Low levels of the log-cosh potential, bounded by tangent power laws

In the continuum in three dimensions, H = −∇² + V(r) (ħ = 1, mass ½), with V(r) = 3 ln(cosh(r)). A level (n,ℓ) has n radial nodes and angular momentum ℓ. Bound (0,0), (0,1), (0,2), (1,1), (1,2), (0,4), (2,1), (1,3) and (3,0), with errors relative to each level's kinetic energy.

Bounds are rounded outwards (lower ones down, upper ones up). Errors and gaps come from the printed numbers.

Here V′ = 3 sinh(r)/cosh(r) is positive, and V″ = 3 − 3 sinh²(r)/cosh²(r). If V is a convex function of h(r), each tangent c + a h lies below V and bounds every level from below, by min–max. Concavity gives upper bounds. Any contact radius t is valid. The tables round the best t, and give the tangent's a and c, the level in the potential a h, and the bound that results. Errors are measured from the middle of the node count's intervals, in the last table.

For h = −1/r, rV″ + 2V′ = 3r + 6 sinh(r)/cosh(r) − 3r sinh²(r)/cosh²(r) is positive, so V is convex in h. Then a = 3t² sinh(t)/cosh(t) and c = 3 ln(cosh(t)) + 3t sinh(t)/cosh(t). The Coulomb levels give E ≥ c − 0.25a²/N², with N = n + ℓ + 1. This is best where t³V′ = 3t³ sinh(t)/cosh(t) equals 2N².
level | N | t | a | c | level of a h | lower | error
(0,0) | 1 | 0.96 | 2.058 | 3.354 | −1.059 | 2.29 | 64%
(0,1) | 2 | 1.44 | 5.560 | 6.265 | −1.932 | 4.33 | 36%
(0,2) | 3 | 1.85 | 9.772 | 8.826 | −2.653 | 6.17 | 24%
(1,1) | 3 | 1.85 | 9.772 | 8.826 | −2.653 | 6.17 | 62%
(1,2) | 4 | 2.2 | 14.168 | 10.997 | −3.136 | 7.86 | 48%
(0,4) | 5 | 2.6 | 20.057 | 13.451 | −4.023 | 9.42 | 15%
(2,1) | 4 | 2.2 | 14.168 | 10.997 | −3.136 | 7.86 | 73%
(1,3) | 5 | 2.6 | 20.057 | 13.451 | −4.023 | 9.42 | 40%
(3,0) | 4 | 2.2 | 14.168 | 10.997 | −3.136 | 7.86 | 93%

For h = r², rV″ − V′ = 3(r − sinh(r)/cosh(r) − r sinh²(r)/cosh²(r)) is negative, so V is concave in h. Then a = 1.5 sinh(t)/(t cosh(t)) and c = 3 ln(cosh(t)) − 1.5t sinh(t)/cosh(t). The oscillator gives E ≤ c + M√a, with M = 4n + 2ℓ + 3. This is best where t³V′ = 3t³ sinh(t)/cosh(t) equals 0.5M².
level | M | t | a | c | level of a h | upper | error
(0,0) | 3 | 1.21 | 1.037 | 0.288 | 3.055 | 3.35 | 9.7%
(0,1) | 5 | 1.65 | 0.8444 | 0.680 | 4.595 | 5.28 | 7.8%
(0,2) | 7 | 2 | 0.7230 | 1.083 | 5.952 | 7.04 | 6.5%
(1,1) | 9 | 2.4 | 0.6148 | 1.604 | 7.057 | 8.67 | 14%
(1,2) | 11 | 2.7 | 0.5506 | 2.020 | 8.162 | 10.19 | 12%
(0,4) | 11 | 2.7 | 0.5506 | 2.020 | 8.162 | 10.19 | 4.8%
(2,1) | 13 | 3 | 0.49753 | 2.450 | 9.170 | 11.62 | 16%
(1,3) | 13 | 3 | 0.49753 | 2.450 | 9.170 | 11.62 | 11%
(3,0) | 15 | 3.3 | 0.45331 | 2.888 | 10.099 | 12.99 | 18%

For h = r, V″ = 3 − 3 sinh²(r)/cosh²(r) is positive, so V is convex in h. Then a = 3 sinh(t)/cosh(t) and c = 3 ln(cosh(t)) − 3t sinh(t)/cosh(t). By scaling, E ≥ c + ε a^(2/3), where ε is a node-count bound for −∇² + r.
level | ε | t | a | c | level of a h | lower | error
(0,0) | 2.3381 | 1.15 | 2.453 | −1.164 | 4.253 | 3.08 | 9.2%
(0,1) | 3.3612 | 1.6 | 2.7650 | −1.5836 | 6.6215 | 5.037 | 3.3%
(0,2) | 4.2481 | 1.99 | 2.8899 | −1.8049 | 8.6189 | 6.814 | 1.4%
(1,1) | 4.8844 | 2.3 | 2.9403 | −1.912 | 10.025 | 8.11 | 3.4%
(1,2) | 5.6297 | 2.6 | 2.96708 | −1.9774 | 11.6244 | 9.647 | 1.7%
(0,4) | 5.7944 | 2.7 | 2.97302 | −1.9931 | 11.9805 | 9.987 | 0.34%
(2,1) | 6.2076 | 2.9 | 2.9819 | −2.018 | 12.860 | 10.84 | 2.5%
(1,3) | 6.3321 | 2.9 | 2.98189 | −2.0179 | 13.1182 | 11.100 | 0.94%
(3,0) | 6.7867 | 3.1 | 2.9878 | −2.036 | 14.079 | 12.04 | 2.9%

A validated node count gives the true levels. They are shown with the gap between the best bounds above, the uncertified kinetic energy and mean radius, and the local power 1 + rV″/V′ there:
level | E between | envelope gap | ⟨T⟩ | ⟨r⟩ | power
(0,0) | 3.211 and 3.212 | 19% | 1.43 | 1.15 | 1.47
(0,1) | 5.1085 and 5.1086 | 11% | 2.19 | 1.60 | 1.26
(0,2) | 6.8541 and 6.8542 | 7.9% | 2.86 | 1.99 | 1.15
(1,1) | 8.221 and 8.222 | 17% | 3.30 | 2.29 | 1.09
(1,2) | 9.7136 and 9.7137 | 14% | 3.84 | 2.62 | 1.06
(0,4) | 10.0004 and 10.0005 | 5.1% | 3.98 | 2.69 | 1.05
(2,1) | 10.947 and 10.948 | 18% | 4.24 | 2.89 | 1.04
(1,3) | 11.1407 and 11.1408 | 12% | 4.34 | 2.94 | 1.03
(3,0) | 12.173 and 12.174 | 20% | 4.65 | 3.15 | 1.02

Of the eight steps between these levels in order of energy, the envelopes prove (0,0) < (0,1), (0,1) < (0,2), (0,2) < (1,1), (1,1) < (1,2), (0,4) < (2,1) and (1,3) < (3,0). Convexity in −1/r itself (Baumgartner–Grosse–Martin) puts (1,1) above (0,2), (2,1) above (1,2), (1,3) above (0,4) and (3,0) above (2,1), in fact by 1.4, 1.2, 1.1 and 1.2. Concavity in r² puts (1,2) below (0,4) and (2,1) below (1,3), in fact by 0.29 and 0.19.